Ground-state bootstrap of a soft mode with three components

On the whole of ℝ³, with ħ = 1, H = ½(p_x² + p_y² + p_z²) + V and
  V = −(x² + y² + z²) + (x² + y² + z²)² + 3(x²y² + x²z² + y²z²) − 3(xy + yz + xz).
Bound the ground energy E₀ on both sides.

Bounds, including derived ones, are rounded outwards (lower ones down, upper ones up). Widths and growth factors come from the printed numbers, and keep two significant digits.

Expanded, V = x⁴ + 5x²y² + 5x²z² + y⁴ + 5y²z² + z⁴ − x² − 3xy − 3xz − y² − 3yz − z². The ground state is invariant under (x, y, z) → (−x, −y, −z), (y, z) → (z, y) and (x, y) → (y, x). The partial derivatives of V are
  V_x = 4x³ + 10xy² + 10xz² − 2x − 3y − 3z
  V_y = 10x²y + 4y³ + 10yz² − 3x − 2y − 3z
  V_z = 10x²z + 10y²z + 4z³ − 3x − 3y − 2z
Stationarity, ⟨[H, O]⟩ = 0, gives
  O = xp_x: ⟨p_x²⟩ = 4⟨x⁴⟩ + 10⟨x²y²⟩ + 10⟨x²z²⟩ − 2⟨x²⟩ − 3⟨xy⟩ − 3⟨xz⟩
So E₀ = ⟨ε⟩, with ε = 3x⁴ + 15x²y² + 15x²z² + 3y⁴ + 15y²z² + 3z⁴ − 2x² − 6xy − 6xz − 2y² − 6yz − 2z².

Every state has ⟨O†O⟩ ≥ 0, and the ground state also has ⟨O†[H, O]⟩ ≥ 0, as O cannot lower its energy. For O = ∂_x + W, with a polynomial W, these are ⟨P⟩ ≥ 0 and ⟨N⟩ ≥ 0, where
  P = xV_x + W² − W_x, N = ½V_xx − 2WV_x + 0.5|∇W|², and likewise in the other variables.

From below:
  O = ∂_x + 1.7x − 0.6y − 0.6z: P₁ = 4x⁴ + 10x²y² + 10x²z² + 0.89x² − 5.04xy − 5.04xz + 0.36y² + 0.72yz + 0.36z² − 1.7
  O = ∂_y − 0.6x + 1.7y − 0.6z: P₂ = 10x²y² + 4y⁴ + 10y²z² + 0.36x² − 5.04xy + 0.72xz + 0.89y² − 5.04yz + 0.36z² − 1.7
  O = ∂_z − 0.6x − 0.6y + 1.7z: P₃ = 10x²z² + 10y²z² + 4z⁴ + 0.36x² + 0.72xy − 5.04xz + 0.36y² − 5.04yz + 0.89z² − 1.7
  ε − 0.5P₁ − 0.5P₂ − 0.5P₃ = x⁴ + 5x²y² + 5x²z² + y⁴ + 5y²z² + z⁴ − 2.805x² − 1.32xy − 1.32xz − 2.805y² − 1.32yz − 2.805z² + 2.55
This equals 0.2 + vᵀGv, where the positive pivots of G's Gaussian elimination show that it is a sum of squares:
  v = (z², yz, y², xz, xy, x², 1), G = [1, 0, 0.89, 0, 0.63, 0.89, −1.4025; 0, 3.22, 0, −0.63, −0.6, 0.63, −0.66; 0.89, 0, 1, 0.6, 0, 0.89, −1.4025; 0, −0.63, 0.6, 3.22, −0.63, 0, −0.66; 0.63, −0.6, 0, −0.63, 3.22, 0, −0.66; 0.89, 0.63, 0.89, 0, 0, 1, −1.4025; −1.4025, −0.66, −1.4025, −0.66, −0.66, −1.4025, 2.35], pivots ≈ 1.0, 3.2, 0.21, 1.4, 0.64, 0.011, 0.031
Hence E₀ ≥ 0.2.

From above:
  O = ∂_x + 3.3x − 0.3y − 0.3z: N₄ = −26.4x⁴ + 2.4x³y + 2.4x³z − 66x²y² − 66x²z² + 6xy³ + 6xy²z + 6xyz² + 6xz³ + 19.2x² + 18.6xy + 18.6xz + 3.2y² − 3.6yz + 3.2z² + 4.535
  O = ∂_y − 0.3x + 3.3y − 0.3z: N₅ = 6x³y − 66x²y² + 6x²yz + 2.4xy³ + 6xyz² − 26.4y⁴ + 2.4y³z − 66y²z² + 6yz³ + 3.2x² + 18.6xy − 3.6xz + 19.2y² + 18.6yz + 3.2z² + 4.535
  O = ∂_z − 0.3x − 0.3y + 3.3z: N₆ = 6x³z + 6x²yz − 66x²z² + 6xy²z + 2.4xz³ + 6y³z − 66y²z² + 2.4yz³ − 26.4z⁴ + 3.2x² − 3.6xy + 18.6xz + 3.2y² + 18.6yz + 19.2z² + 4.535
  −ε − 0.14N₄ − 0.14N₅ − 0.14N₆ = 0.696x⁴ − 1.176x³y − 1.176x³z + 3.48x²y² − 1.68x²yz + 3.48x²z² − 1.176xy³ − 1.68xy²z − 1.68xyz² − 1.176xz³ + 0.696y⁴ − 1.176y³z + 3.48y²z² − 1.176yz³ + 0.696z⁴ − 1.584x² + 1.296xy + 1.296xz − 1.584y² + 1.296yz − 1.584z² − 1.9047
This equals −2.85 + vᵀGv:
  v = (z², yz, y², xz, xy, x², 1), G = [0.696, −0.588, 0.69, −0.588, −0.52, 0.69, −0.792; −0.588, 2.1, −0.588, −0.32, −0.32, −0.52, 0.648; 0.69, −0.588, 0.696, −0.52, −0.588, 0.69, −0.792; −0.588, −0.32, −0.52, 2.1, −0.32, −0.588, 0.648; −0.52, −0.32, −0.588, −0.32, 2.1, −0.588, 0.648; 0.69, −0.52, 0.69, −0.588, −0.588, 0.696, −0.792; −0.792, 0.648, −0.792, 0.648, 0.648, −0.792, 0.9453], pivots ≈ 0.70, 1.6, 0.012, 0.88, 0.21, 0.0060, 0.039
Hence E₀ ≤ 2.85.

Give weight 1 to x, y and z and weight 2 to each momentum. Both conditions, for all O up to a total weight, and stationarity, for products of two such O, form a semidefinite program in the moments. Its least and greatest ⟨H⟩ bound E₀, and its duals are checked exactly. The width between the bounds is relative to the zero-point energy, E₀ − min V ≈ 3.77.

constraints | free moments | lower | upper | width | seconds
⟨V⟩ with position moments only | 6 | −2.0001 | none | — | 0.04
weight 2, without ⟨O†[H, O]⟩ ≥ 0 | 6 | 0.25 | none | — | 0.05
weight 2 (13 operators) | 6 | 0.25 | 2.79 | 0.67 | 0.08
weight 3 (32 operators) | 15 | 1.717 | 2.11 | 0.10 | 0.2
weight 4 (71 operators) | 29 | 1.77299 | 1.89 | 0.031 | 0.7
weight 5 (140 operators) | 54 | 1.773808 | 1.7765 | 7.1×10⁻⁴ | 4
weight 6 (259 operators) | 92 | 1.77381823 | 1.773849 | 8.2×10⁻⁶ | 34

Trial states give E₀ ≤ 2.13 (Hartree product) and E₀ ≤ 1.77381848 (24 oscillator states a variable). The bootstrap's upper bound passes the first at weight 3.

With constraints left out at weight 5, each bound's distance from the opposite end of the best interval, [1.77381823, 1.77381848], grows by the factor in brackets:

restriction | lower | upper
momenta appear in no product | 1.697 (×7300) | 2.26 (×180)
no product of two momenta | 1.77289 (×89) | 1.90 (×47)
⟨O†O⟩ only without momenta | 1.7712 (×250) | 1.805 (×12)
⟨O†[H, O]⟩ ≥ 0 only to weight 4, stationarity kept | 1.77299 (×79) | 1.89 (×43)
⟨O†O⟩ only to weight 4 | 1.773724 (×9.0) | 1.798 (×9.0)

The same constraints bound other means. The further columns are uncertified.

mean of | certified at weight 5 | a loose optimum at weight 2, without ⟨O†[H, O]⟩ ≥ 0 | Hartree product state
x² | [0.28281, 0.28294] | 0.44 | 0.27
xy | [0.09901, 0.09915] | 0.22 | 0.077
x⁴ | [0.21264, 0.21282] | 0.47 | 0.20
p_x² | [1.1749, 1.1765] | 0.84 | 1.28

The covariance of x and y is in [0.09901, 0.09915], so they are correlated. O = x + 0.82y + 0.82z − 0.06x³ − 0.16x²y − 0.16x²z − 0.26xy² − 0.26xz² has zero mean, ⟨O[H, O]⟩ ≤ 0.8502 and ⟨O²⟩ ≥ 0.8656, so E₁ − E₀ ≤ 0.983 (diagonalization gives 0.943). The variance of x is at least 0.282, so the dipole sum rule makes its polarizability at least 4 × 0.282² ≥ 0.318.